Two protons and two neutrons in the 0d5/2 shell with a quadrupole force: bounds on the lowest T = 0 level

Two protons and two neutrons occupy one j = 5/2 orbit, a finite basis of 12 states. In MeV,
H = −n₀ − 0.66 n₁ − 0.1 n₂ + 0.41 n₃ + 0.5 n₄ − 0.36 n₅,
where n_J counts the pairs of angular momentum J = 0, …, 5 (isospin 1 for even J, 0 for odd). The pair energies are those of a pure quadrupole–quadrupole attraction, rounded. Bound E, the lowest of the 13 levels with isospin T = 0 and any total spin I.

After allowing for any numerical error, bounds are rounded outwards (lower ones down, upper ones up), and the certificate's collected terms down. Gaps and percentages come from the printed numbers.

⟨H⟩ depends only on the mean n_J ≥ 0, so minimizing it under any conditions that every state obeys bounds E from below. There are 4·3/2 = 6 pairs, so E ≥ 6·(−1) = −6. Written as a sum over pairs, T² fixes Y = n₀ + n₂ + n₄ at T(T + 1)/2 + 3·4·2/8 = 3. These sum rules give −4.98, at n₀ = 3 and n₁ = 3.

The square of the rank-k multipole operator (k = 1, …, 5) can't be negative. Recoupled into pairs, it is G_k = 4 + 2 Σ R_k(J) n_J ≥ 0, with R_k(J) = −6(−1)^J{5/2 5/2 J; 5/2 5/2 k} (a 6j symbol). The isovector one (k ≥ 1) is G′_k = 12 + 2 (Σ_(J even) − 3 Σ_(J odd)) R_k(J) n_J ≥ 0. The SO(5) quasi-spin Casimir gives n₀ = [(4 − v)(14 − v)/4 + t(t + 1)]/6 at seniority v and reduced isospin t. State counting allows (v, t) = (0, 0), (2, 1) and (4, 0), with n₀ = 7/3, 4/3 and 0, so n₀ ≤ 7/3.

Of these 11 inequalities the minimum violates four. Each step imposes the violated one that raises the bound most. Bounds come from the unrounded minima.
1. G₃ = 4 − (210 n₀ + 66 n₁ − 87 n₂ − 79 n₃ + 95 n₄ − 25 n₅)/105 is −3.89 there. Imposing G₃ ≥ 0 gives E ≥ −3.75, at n₀ = 161/99, n₁ = 3 and n₂ = 136/99. In its place, G₁ (which was −7.3) would give −4.30, n₀ ≤ 7/3 would give −4.38 and G′₅ (which was −6.9) would give −4.50.
2. G₁ = 4 − (70 n₀ + 62 n₁ + 46 n₂ + 22 n₃ − 10 n₄ − 50 n₅)/35 is −6.37 there. Imposing G₁ ≥ 0 gives E ≥ −3.70, at n₀ ≈ 2.279, n₁ ≈ 0.8687, n₂ ≈ 0.7207 and n₅ ≈ 2.131. In its place, G′₅ (which was −5.1) would give −3.72.
Now all 11 hold. For a certificate, subtract the conditions with rounded multipliers, collect terms, and give all 6 pairs the lowest coefficient:
H ≥ H − 0.316 G₃ − 0.00811 G₁ − 0.0955 (Y − 3)
≥ −1.010 − 0.448 n₀ − 0.448 n₁ − 0.447 n₂ + 0.177 n₃ + 0.688 n₄ − 0.447 n₅
≥ −1.010 − 6·0.448 ≥ −3.70.
Leaving out one group at a time, the linear program falls to −3.96 without the odd-rank G_k, and can spare seniority, the G′_k or the even-rank G_k.

Trial states in this sector bound E from above. The one of seniority 0, with n_J ≈ 2.33, 0.43, 0.24, 1.00, 0.43, 1.57, gives E ≤ −2.58. The best T = 0 vector in 29 determinants (7 ms), with n_J ≈ 1.97, 0.86, 0.99, 0.14, 0.04, 2.00, gives E ≤ −3.2790. The best vector's excess of 0.4210 MeV over −3.70 comes from the certificate's terms (multiplier times value in the unrounded state), led by 0.316·0.890 for G₃ (67%), 0.625·0.143 for n₃ (21%) and 1.136·0.0373 for n₄ (10%). The other 2% is rounding and smaller terms.

For O of the form a†a†a† (T1) or a†a†a (T2), the three-body terms of O†O + OO† ≥ 0 cancel, which leaves 25 matrix conditions on the n_J, of size ≤ 6. Step 2 violates nine, above all T2 at rank 1/2 and isospin 1/2. That one implies −82 n₀ − 94 n₁ + 181 n₂ + 236 n₃ − 54 n₄ + 28 n₅ ≥ 0, where step 2 has −78, and this cut alone gives −3.45. With all 25, a minimum (uncertified) has n_J ≈ 2.12, 0.77, 0.82, 0.25, 0.06, 1.98.
conditions | E ≥ | gap | time
sum rules | −4.98 | 49% | <1 ms
linear program | −3.70 | 12% | <1 ms
+ T1 | −3.70 | 12% | 10 ms
+ T2 | −3.2862 | 0.21% | 30 ms
Gaps to the upper bound are shares of the 3.4404 MeV of binding below 0.1614, the mean energy of all T = 0 states. So −3.2862 ≤ E ≤ −3.2790 MeV, with the lower bound from the T2 row, whose own certificate isn't printed.

With two protons, other numbers of neutrons and the least isospin that each allows, the two lower bounds and the upper one are:
neutrons | levels | linear program | + T1, T2 | E ≤
0 | 3 | −1.00 | −1.00 | −0.99
1 | 9 | −1.97 | −1.96 | −1.63
2 | 13 | −3.70 | −3.29 | −3.27
3 | 24 | −3.49 | −3.03 | −2.10
4 | 23 | −3.28 | −2.09 | −2.04
The second difference E(1) + E(3) − 2E(2) is therefore between 1.55 and 2.85 MeV. So E(2) lies below the mean of its neighbours.